A renormalized lower bound for the XYZ chain in a field

Each site n ∈ ℤ has a spin ½, with Pauli matrices Xₙ, Yₙ, Zₙ, and

H = Σₙ [XₙXₙ₊₁ + 0.5 YₙYₙ₊₁ + 0.25 ZₙZₙ₊₁ − 0.5 Zₙ].

Bound the ground-state energy per site, e, by consistent marginals that a matrix-product tensor compresses.

Bounds are rounded outwards (lower ones down, upper ones up). Gaps come from the printed numbers.

Turning every second spin by π about z makes the summand −XₙXₙ₊₁ − 0.5 (YₙYₙ₊₁ + Zₙ) + 0.25 ZₙZₙ₊₁, and all below is in that frame. Take the matrix-product state with A(↑) = [[5, 2], [−2, 1]] and A(↓) = [[−4, 2], [−2, 0]]. On the entries 11, 12, 22 of a symmetric M, its transfer map M → ΣAMAᵀ is [[41, 4, 8], [−2, −3, 2], [8, −4, 1]], with leading eigenvalue 42.43. Contracting with the left and right fixed points [[0.836, 0.030], [0.030, 0.164]] and [[0.836, −0.030], [−0.030, 0.164]] (shown rounded) gives ⟨XₙXₙ₊₁⟩ = 0.8315, ⟨YₙYₙ₊₁⟩ = 0.3683, ⟨ZₙZₙ₊₁⟩ = −0.3070 and ⟨Zₙ⟩ = 0.1486, so e ≤ −1.1667. Bond dimension χ = 32 gives e ≤ −1.17291. The best product state found has −1.05000, which puts the correlation energy at about 0.12291. Gaps to −1.17291, in brackets below, are fractions of that.

Minimizing the energy over density matrices of a window whose left and right marginals agree gives e ≥ −1.75001 on 2 sites (470%), −1.295 on 3 (99%), −1.238 on 4 (53%), −1.219 on 5 (37%), −1.193 on 6 (16%), −1.193 on 7 (16%) and −1.1814 on 8 (6.9%), the last in 9 s.

Beyond six sites, keep only ω = (1⊗W⊗1)ρ(1⊗W⊗1)ᵀ, of side 4χ², where W sends the inner spins to the product of their matrices: ↑↑ → [[21, 12], [−12, −3]], ↑↓ → [[−24, 10], [6, −4]], ↓↑ → [[−24, −6], [−10, −4]], ↓↓ → [[12, −8], [8, −4]], and so on. If R and L multiply in one more spin's matrix on the right and on the left, the next length's ω′ ⪰ 0 has tr_right ω′ = (1⊗R)ω(1⊗R)ᵀ and tr_left ω′ = (L⊗1)ω(L⊗1)ᵀ. The state is also averaged over the rotation by π about z, which the six-site ρ must respect. The true state meets all these conditions whatever the tensor, so each entry below is a lower bound on e. A column ends when it stalls, closes the gap or grows costly.

sites | side of ρ | the tensor above | a χ = 3 tensor with energy −1.17252 | a χ = 4 tensor with energy −1.17278
8 | 256 | −1.1824 (7.7%), 0.09 s | −1.1816 (7.1%), 0.3 s | −1.1815 (7.0%), 2 s
12 | 4096 | −1.1800 (5.8%), 0.1 s | −1.1762 (2.7%), 0.7 s | −1.1760 (2.5%), 9 s
16 | 65536 | −1.1799 (5.7%), 0.2 s | −1.1744 (1.2%), 1 s | −1.17385 (0.76%), 15 s
24 | 2²⁴ | not run | −1.1740 (0.89%), 3 s | −1.17338 (0.38%), 31 s
32 | 2³² | not run | −1.1740 (0.89%), 4 s | not run

Compression leaves a gap of 0.00047 at best in this table, 18 times smaller than the 0.00849 of eight full sites. A random χ = 2 tensor gives −1.187 (11%) on 12 sites. Altogether −1.17338 ≤ e ≤ −1.17291. The lower bound comes from the table's entry for 24 sites and χ = 4, and the upper from the state with χ = 32, by separate certificates that are not printed.

uncertified mean, in the turned frame | optimum on 24 sites, χ = 4 | a trial state of large χ
XₙXₙ₊₁ | 0.8504 | 0.8527
YₙYₙ₊₁ | 0.3496 | 0.3456
ZₙZₙ₊₁ | −0.3020 | −0.2987
Zₙ | 0.1454 | 0.1456